Quantum free energy of a crystal with the caesium chloride structure at T = 1/8

An infinite crystal has lattice vectors (2, 0, 0), (0, 2, 0) and (0, 0, 2), with A of mass 3 at (0, 0, 0) and B of mass 1 at (1, 1, 1). Each pair along a unit vector n has energy ½κ(n·(u − u′))² in its displacements, with κ = 4 at distance √3 and κ = 1 at distance 2. With ħ and Boltzmann's constant 1, bound W, the excess of the quantum over the classical free energy per mode.

Bounds are rounded outwards (lower ones down, upper ones up), and the gaps between them come from the printed numbers.

W is the mean of g = T ln(sinh y/y), y = 4√x, over the eigenvalues x = ω² of D, the matrix of force constants with each row divided by the mass of its site. As a sum of T ln(1 + x/ν²) over Matsubara frequencies ν, g(x) has derivatives of alternating sign. Since (a − b)² ≤ 2a² + 2b² for each spring, x is at most twice the highest ω² of one atom with the rest clamped, so x ≤ 76/3.

Site A has eight springs of 4 to mass 1 and six springs of 1 to mass 3, so its own block of D has eigenvalues 38/9, 38/9, 38/9 and it adds to tr D² 3×(38/9)² + 8×16/3 + 6×1/9 = 2614/27.
Site B has eight springs of 4 to mass 3 and six springs of 1 to mass 1, so its own block of D has eigenvalues 38/3, 38/3, 38/3 and it adds to tr D² 3×(38/3)² + 8×16/3 + 6×1 = 530.

For k = 0, 1, …, the moments mₖ = ⟨xᵏ⟩ begin 1, 76/9, 8462/81, 1066504/729, 140159510/6561, then about 318349. The means of (76/3 − x)xᵏ begin 152/9, 8866/81, 862832/729, 103003402/6561, then about 222835. These means, and the rules and series below, use the unrounded moments.

A Gauss, Radau or Lobatto rule replaces the spectrum by a few weighted nodes with the same moments up to order K, fixing none, one or both ends of x's range as nodes. The others are the roots of a polynomial that is orthogonal under the weight which vanishes at those ends. The rule integrates a Hermite interpolant of g, whose remainder has one sign, so rules with a node at 0 give lower bounds and the others upper bounds.
K = 1: Lobatto gives (2/3) g(0) + (1/3) g(76/3), so W ≥ 0.684.
   Gauss gives g(76/9), so W ≤ 1.060.
K = 2: Radau gives 0.3174 g(0) + 0.6826 g(4231/342), so W ≥ 0.915.
   Radau gives 0.8959 g(4433/684) + 0.1041 g(76/3) ≈ 0.803 + 0.214, so W ≤ 1.017.
K = 3: Lobatto gives 0.2671 g(0) + 0.6971 g(10.81) + 0.03577 g(76/3) ≈ 0 + 0.861 + 0.073, so W ≥ 0.934.
   Gauss, from the roots of 36261x² − 635088x + 1574810, gives 0.5271 g(2.990) + 0.4729 g(14.52) ≈ 0.283 + 0.699, so W ≤ 0.982.
K = 4: Radau, from the roots of x² − 19.137x + 63.498, gives 0.1003 g(0) + 0.4653 g(4.272) + 0.43436 g(14.865) ≈ 0 + 0.3177 + 0.6512, so W ≥ 0.968.
   Radau, from the roots of x² − 16.931x + 39.649, gives 0.5064 g(2.807) + 0.48911 g(14.124) + 0.004537 g(76/3) ≈ 0.2599 + 0.7110 + 0.0093, so W ≤ 0.981.

Gaps are relative to the last row's midpoint, W ≈ 0.977, and some odd K are skipped.
K | W ≥ | W ≤ | gap/W
5 | 0.9723 | 0.9787 | 0.66%
6 | 0.9761 | 0.9784 | 0.24%
7 | 0.9763 | 0.9777 | 0.14%
8 | 0.97689 | 0.97760 | 0.073%
10 | 0.97729 | 0.97749 | 0.020%
12 | 0.977344 | 0.977420 | 0.0078%
These rules and 12 exact moments took 0.7 s. The Wigner–Kirkwood series begins with about 2.8148 − 18.572 + 264.21 − 4629.7 ≈ −4381, with growing terms. At K = 8, knowing only x ≤ 152/3 gives W ≤ 0.97764, and having no ceiling W ≤ 0.97768, which multiply the gap by 1.1 and 1.1.

Doubling the mass of every A changes the moments to 1, 133/18, 29351/324, 3559871/2916, 1767161411/104976, …, and K = 12 then gives 0.859650 ≤ W′ ≤ 0.859700. The reduced isotopic partition-function ratio r per A has ln r = 6(W − W′)/T, so 5.6469 ≤ ln r ≤ 5.6530, where Bigeleisen and Mayer's first-order formula gives 16.9.